Handy–Bessis bounds for the potential −15x⁴ − 6x² on −1 < x < 1

A particle is held in −1 < x < 1 by hard walls, where ψ = 0. It has H = p² + V, with V = −15x⁴ − 6x² and ħ = 2m = 1. Bound the lowest level, E₀.

Bounds, including derived ones, are rounded outwards (lower ones down, upper ones up). Widths and widening factors come from the printed numbers.

The lowest state has no node, so μₜ = ∫xᵗψ dx are the moments of a positive measure. For a test function h, (H − E)h = R with
  R = −h″ + (−15x⁴ − 6x² − E)h.
At E = E₀, ∫Rψ dx = −σh(−1) − σh(1), where σ = |ψ′| at x = 1. Taking h = xᵗ for even t gives
  −15μₜ₊₄ − 6μₜ₊₂ − Eμₜ − t(t − 1)μₜ₋₂ + 2σ = 0
With μ₀ = 1, in terms of E, μ₂ and μ₄,
  σ = 0.5E + 3μ₂ + 7.5μ₄
  μ₆ = (−2 + E + 6μ₂ − Eμ₂ + 9μ₄)/15
  μ₈ = (4 + 3E − 42μ₂ + 2Eμ₂ + 57μ₄ − 5Eμ₄)/75
  μ₁₀ = (−24 + 67E − 5E² + 702μ₂ − 42Eμ₂ + 5E²μ₂ − 1467μ₄ − 15Eμ₄)/1125
  μ₁₂ = (2848 − 1179E − 5E² − 7554μ₂ + 1694Eμ₂ − 20E²μ₂ − 4041μ₄ − 255Eμ₄ + 25E²μ₄)/5625

Their Hankel matrix must be positive, also when weighted by 1 − x². For instance,
  μ₂μ₆ − μ₄² = (−2μ₂ + Eμ₂ + 6μ₂² − Eμ₂² + 9μ₂μ₄ − 15μ₄²)/15 ≥ 0
  μ₄μ₈ − μ₆² = (−4 + 4E − E² + 24μ₂ − 16Eμ₂ + 2E²μ₂ + 48μ₄ − 9Eμ₄ − 36μ₂² + 12Eμ₂² − E²μ₂² − 234μ₂μ₄ + 24Eμ₂μ₄ + 90μ₄² − 15Eμ₄²)/225 ≥ 0
Where that fails, some h has R > 0 and is not negative at a wall, which the integral above forbids at E₀. At E = 0.3,
  h = −x⁴ − 0.3x² + 1.32
  h″ = −12x² − 0.6
  R = 15x⁸ + 10.5x⁶ − 17.7x⁴ + 4.17x² + 0.204
R is positive for −1 < x < 1, with minimum 0.068 at x ≈ ±0.669. As h > 0 too, the local energy E + R/h exceeds E, and E₀ > 0.3 (Barta).
At E = 0.77,
  h = x⁸ − 1.4x⁶ − 1.1x⁴ − 0.96x² + 2.461
  h″ = 56x⁶ − 42x⁴ − 13.2x² − 1.92
  R = −15x¹² + 15x¹⁰ + 24.13x⁸ − 33.922x⁶ + 11.692x⁴ − 0.8268x² + 0.02503
R is positive for −1 < x < 1, with minimum 0.0039 at x ≈ ±0.767. Also h > 0, so E₀ > 0.77.
At E = 3,
  h = −x⁴ + 4x² − 2.9
  h″ = −12x² + 8
  R = 15x⁸ − 54x⁶ + 22.5x⁴ + 17.4x² + 0.7
R is positive for −1 < x < 1, with minimum 0.70 at x = 0. Here h(1) = 0.1, and h changes sign at x ≈ ±0.975. Kept only where h < 0, so that hR < 0, the test function is a trial state of energy below E, so E₀ < 3.
At E = 0.84,
  h = −x⁸ + 1.4x⁶ + 0.96x⁴ + 0.97x² − 2.329
  h″ = −56x⁶ + 42x⁴ + 11.52x² + 1.94
  R = 15x¹² − 15x¹⁰ − 21.96x⁸ + 34.514x⁶ − 13.6914x⁴ + 1.6392x² + 0.01636
R is positive for −1 < x < 1, with minimum 0.0044 at x ≈ ±0.550. Here h(1) = 0.001, and h changes sign just inside the walls, so E₀ < 0.84.
The table has the best bounds found as more moments are used, each with an exactly checked h. Diagonalization guides the search for E. The interval's width is relative to the first excitation energy, E₁ − E₀ ≈ 5.35.

moments up to | largest parity block | E₀ | width | seconds
x⁴ | 2 | ≥ −21.1 | — | 0.03
x⁶ | 2 | ≥ −5.0 | — | 0.04
x⁸ | 3 | [0.47, 2.5] | 0.38 | 0.07
x¹⁰ | 3 | [0.47, 1.4] | 0.17 | 0.04
x¹² | 4 | [0.779, 0.828] | 0.0092 | 0.04
x¹⁴ | 4 | [0.790, 0.811] | 0.0039 | 0.06
x¹⁶ | 5 | [0.8011, 0.8049] | 7.1×10⁻⁴ | 0.05
x²⁰ | 6 | [0.803293, 0.803343] | 9.3×10⁻⁶ | 0.06
x²⁴ | 7 | [0.80331344, 0.80331359] | 2.8×10⁻⁸ | 0.08

With moments up to x¹²: leaving out the matrix weighted by 1 − x² widens the interval to [0.47, 0.828], by a factor of 7.3.

Let E* be the lowest level for odd states. With test functions x h,
  R = −h″ − 2x⁻¹h′ + (−15x⁴ − 6x² − E)h
  −15μₜ₊₄ − 6μₜ₊₂ − Eμₜ − t(t + 1)μₜ₋₂ + 2σ = 0
  σ = 0.5E + 3μ₂ + 7.5μ₄
  μ₆ = (−6 + E + 6μ₂ − Eμ₂ + 9μ₄)/15
  μ₈ = (12 + 3E − 82μ₂ + 2Eμ₂ + 57μ₄ − 5Eμ₄)/75
At E = 5.5,
  h = x⁶ − 1.4x⁴ − 7x² + 7.42
  h′ = 6x⁵ − 5.6x³ − 14x
  h″ = 30x⁴ − 16.8x² − 14
  R = −15x¹⁰ + 15x⁸ + 107.9x⁶ − 103.6x⁴ + 21.98x² + 1.19
R is positive for −1 < x < 1, with minimum 0.22 at x ≈ ±0.694. Also h > 0, so E* > 5.5.
At E = 6.6,
  h = −x⁶ + 1.3x⁴ + 2.5x² − 2.796
  h′ = −6x⁵ + 5.2x³ + 5x
  h″ = −30x⁴ + 15.6x² + 5
  R = 15x¹⁰ − 13.5x⁸ − 38.7x⁶ + 60.36x⁴ − 25.724x² + 3.4536
R is positive for −1 < x < 1, with minimum 0.043 at x ≈ ±0.565. Here h(1) = 0.004, and h changes sign just inside the walls, so E* < 6.6.
Moments up to x²⁴ put E* in [6.15108116, 6.15108153], and E* − E₀ in [5.34776757, 5.34776809].